A strict-correlation bound on the ground state of two electrons hopping on 6 sites of a diamond lattice

A finite lattice model has two spin-polarized electrons, at most one per site. With coordinates in units of 1/√3, the sites are A (0,0,0), B (2,2,0), C (1,1,1), D (2,0,2), E (0,2,2), F (1,3,3). The Coulomb pair energy 60/r is rounded to w = 60, 37, 31, 24 at squared distances r² = 1, 8/3, 11/3, 19/3. An attraction −w to D (−90 on the site itself) gives the rounded site energies v = A −37, B −37, C −60, D −90, E −37, F −31. With n_i counting the particles on site i, the Hamiltonian is Ĥ = T + Σ v_i n_i + W, where W is the total repulsion and T hops with amplitude −t = −10 along the bonds AC, BC, CD, CE, EF. E₀ is its lowest eigenvalue.

Bounds are rounded outwards (lower ones down, upper ones up). Gaps come from the printed numbers.

The pair energies are
   B  C  D  E  F
A 37 60 37 37 24
B    60 37 37 31
C       60 60 37
D          37 31
E             60

Upper bounds. Without hopping, a best configuration (list of occupied sites) is AD, with repulsion 37 and site energy −127, so E₀ ≤ −90. A trial vector from diagonalizing 15 states gives E₀ ≤ −109.441, with ⟨n⟩ = A 0.12, B 0.12, C 0.40, D 0.98, E 0.28, F 0.10. Gaps are relative to the 19.441 that hopping gains.

Lower bounds. For any potential u, Ĥ = (T + Σ (v_i + u_i) n_i) + (W − Σ u_i n_i). The first part describes free fermions, and is at least the sum of its lowest filled levels, which are rounded down here. The second is classical, and is at least its minimum over the 15 configurations.
1. Take u = 0. The filled levels sum to −93.548 − 66.355 = −159.903. The classical minimum is 24, at AF. So E₀ ≥ −135.903 (gap 136%).
2. Take u = −v, which leaves bare hopping. The filled levels sum to −20.744 − 8.350 = −29.094. The classical minimum is 37 − 127 = −90, at AD (tied with BD, CD, DE and DF). So E₀ ≥ −119.094 (gap 50%).
3. Take the mean field of the trial occupations, Σ_{j≠i} w_ij ⟨n_j⟩, rounded and shifted: u = (31, 32, 48, 0, 29, 23). The filled levels sum to −91.320 − 27.000 = −118.320. The classical minimum is 37 − 71 = −34, at CF. So E₀ ≥ −152.320 (gap 221%).
4. Maximize over u, which is Kohn–Sham theory with the strictly correlated functional, and round: u = (6, 6, 29, 23, 6, 0). The filled levels sum to −70.190 − 47.523 = −117.713. The classical minimum is 37 − 29 = 8, at AD (tied with BD, CD, CF, DE and DF). So E₀ ≥ −109.713 (gap 1.4%).

Before u is rounded, mixtures of the free ground states and of the classical minima share one density, A 0.12, B 0.12, C 0.40, D 0.97, E 0.29, F 0.10 (uncertified). The determinant of the filled levels is itself a trial state, with energy at most −109.3. The gap of 0.272 has two sources: the trial vector lies 0.071 above step 4's sum of levels and 0.201 above its classical minimum. Eight of the vector's likeliest configurations are
configuration | repulsion W | Σu | W − Σu above its minimum | probability
CD | 60 | 52 | 0 | 0.384
DE | 37 | 29 | 0 | 0.270
BD | 37 | 29 | 0 | 0.117
AD | 37 | 29 | 0 | 0.117
DF | 31 | 23 | 0 | 0.094
CE | 60 | 35 | 17 | 0.0071
CF | 37 | 29 | 0 | 0.0058
BC | 60 | 35 | 17 | 0.0021

Changing the hopping, with u optimized anew and each gap relative to that hopping's gain:
t | E₀ ≥, with u = 0 | E₀ ≥, best u | E₀ ≤ | gap
1 | −126.2 | −91.86317 | −91.85898 | 0.23%
3 | −127.2 | −95.6738 | −95.6404 | 0.59%
10 | −136.0 | −109.713 | −109.441 | 1.4%
30 | −175.0 | −155.37 | −153.06 | 3.7%
100 | −361.6 | −348.39 | −343.92 | 1.8%